Quantum Max Cut on a graph with 7 vertices and 12 edges

On 7 qubits, hᵢⱼ = (1 − SWAPᵢⱼ)/2 projects on a singlet. Bound the top eigenvalue λ of Σ hᵢⱼ over the 12 edges 1–2, 1–4, 2–3, 2–5, 3–4, 3–5, 3–6, 3–7, 4–5, 5–6, 5–7, 6–7.

Bounds are rounded outwards (lower ones down, upper ones up). Percentages come from the printed bounds, and the share of λ that the matching achieves is rounded down.

Any state's score bounds λ from below. A maximum cut, {1,3,5} | {2,4,6,7}, misses 3–5, 6–7, and scores 10/2 as a product state. Singlets on the matching 1–4, 3–7, 5–6 leave 1/4 on the other edges, and score 3 + 9/4 = 5.25.

From above, a star of d edges has Σh ≤ (d+1)/2, so the positive parts of 2⟨h⟩ − 1 form a fractional matching. Its dual, yᵢ + yⱼ ≥ 1 with y = 1/2 on every vertex, gives λ ≤ (12 + 3.5)/2 = 7.75.

Squares of Hermitian operators are nonnegative, and expand by h² = h and {hᵢⱼ, hᵢₖ} = (hᵢⱼ + hᵢₖ − hⱼₖ)/2. Images are under the 8 symmetries generated by (2 4), (6 7) and (3 5).
  (3 − 2(h₁₂ + h₁₄))² = 9 − 6(h₁₂ + h₁₄) − 2h₂₄, weight 16
  (7 − 4h₁₂ − 3(h₂₃ + h₂₅))² = 49 − 28h₁₂ − 22.5(h₂₃ + h₂₅) − 6(h₁₃ + h₁₅) − 4.5h₃₅, weight 6, 2 images
  (6 − 2(h₂₃ + h₃₄) − 3(h₃₅ + h₃₆ + h₃₇))² = 36 − 9(h₂₃ + h₃₄) − 12(h₃₅ + h₃₆ + h₃₇) − 2h₂₄ − 3(h₂₅ + h₂₆ + h₂₇ + h₄₅ + h₄₆ + h₄₇) − 4.5(h₅₆ + h₅₇ + h₆₇), weight 11, 2 images
  (3 − 2(h₃₆ + h₃₇ + h₆₇))² = 9 − 6(h₃₆ + h₃₇ + h₆₇), weight 14, 2 images
The weighted sum is ≥ 0, with constant 16×9 + 2×6×49 + 2×11×36 + 2×14×9 = 1776. Dropping non-edges, each coefficient of −h should reach 267:
  1–2, 1–4: 16×6 + 6×28 = 264, short by 3 each
  2–3, 2–5, 3–4, 4–5: 6×22.5 + 11×9 + 11×3 = 267
  3–5: 2×6×4.5 + 2×11×12 = 318
  3–6, 3–7, 5–6, 5–7: 11×12 + 11×4.5 + 14×6 = 265.5, short by 1.5 each
  6–7: 2×11×4.5 + 2×14×6 = 267
Since h ≤ 1, λ ≤ (1776 + 12)/267 < 6.6967.

Diagonalization certifies 6.38294 ≤ λ ≤ 6.38295. Measured from the lower end, the stars are 21% off and these squares 4.9%. At level k of a hierarchy, a semidefinite program finds the best sum of squares of degree-k polynomials in Paulis or swaps:
  Pauli level 1 (9 moments): λ ≤ 9.0001, 41% off
  swap level 1 (36 moments): λ ≤ 6.4455, 0.98% off
  Pauli level 2 (36 moments): λ ≤ 6.3984, 0.24% off
  swap level 2 (59 moments, 0.3 s): λ ≤ 6.38295, <0.001% off

Uncertified ⟨h⟩ at swap level 1 (in brackets, the top eigenstate), for one edge of each symmetry class: 0.73 (0.72) on 1–2, 0.60 (0.59) on 2–3, 0.00 (0.00) on 3–5, 0.60 (0.64) on 3–6, 0.17 (0.00) on 6–7. The relaxation puts 7.598 on the 21 pairs within {1…7}, where a total spin ≥ 1/2 allows (7 − 1)(7 + 3)/8 = 7.5. That constraint alone gives 6.4026, closing 69% of the gap.

Total spin 7/2 scores 0. For each lower total spin S, the top eigenvalue, and its bound from swap level 1 with ⟨hS²⟩ = S(S+1)⟨h⟩ imposed:
  S = 5/2, irrep [6,1], dimension 7 − 1 = 6: x/2 ≈ 3.162, where x³ − 11x² + 34x − 28 = 0; bound 3.162
  S = 3/2, irrep [5,2], dimension 21 − 7 = 14: 5.305; bound 5.310
  S = 1/2, irrep [4,3], dimension 35 − 21 = 14: x/2 ≈ 6.383, where x⁴ − 34x³ + 415x² − 2146x + 3940 = 0; bound 6.386
Only S = 1/2 has a bound reaching λ.

By the printed squares alone, the matching achieves 5.25/6.6967 ≥ 78.3% of λ.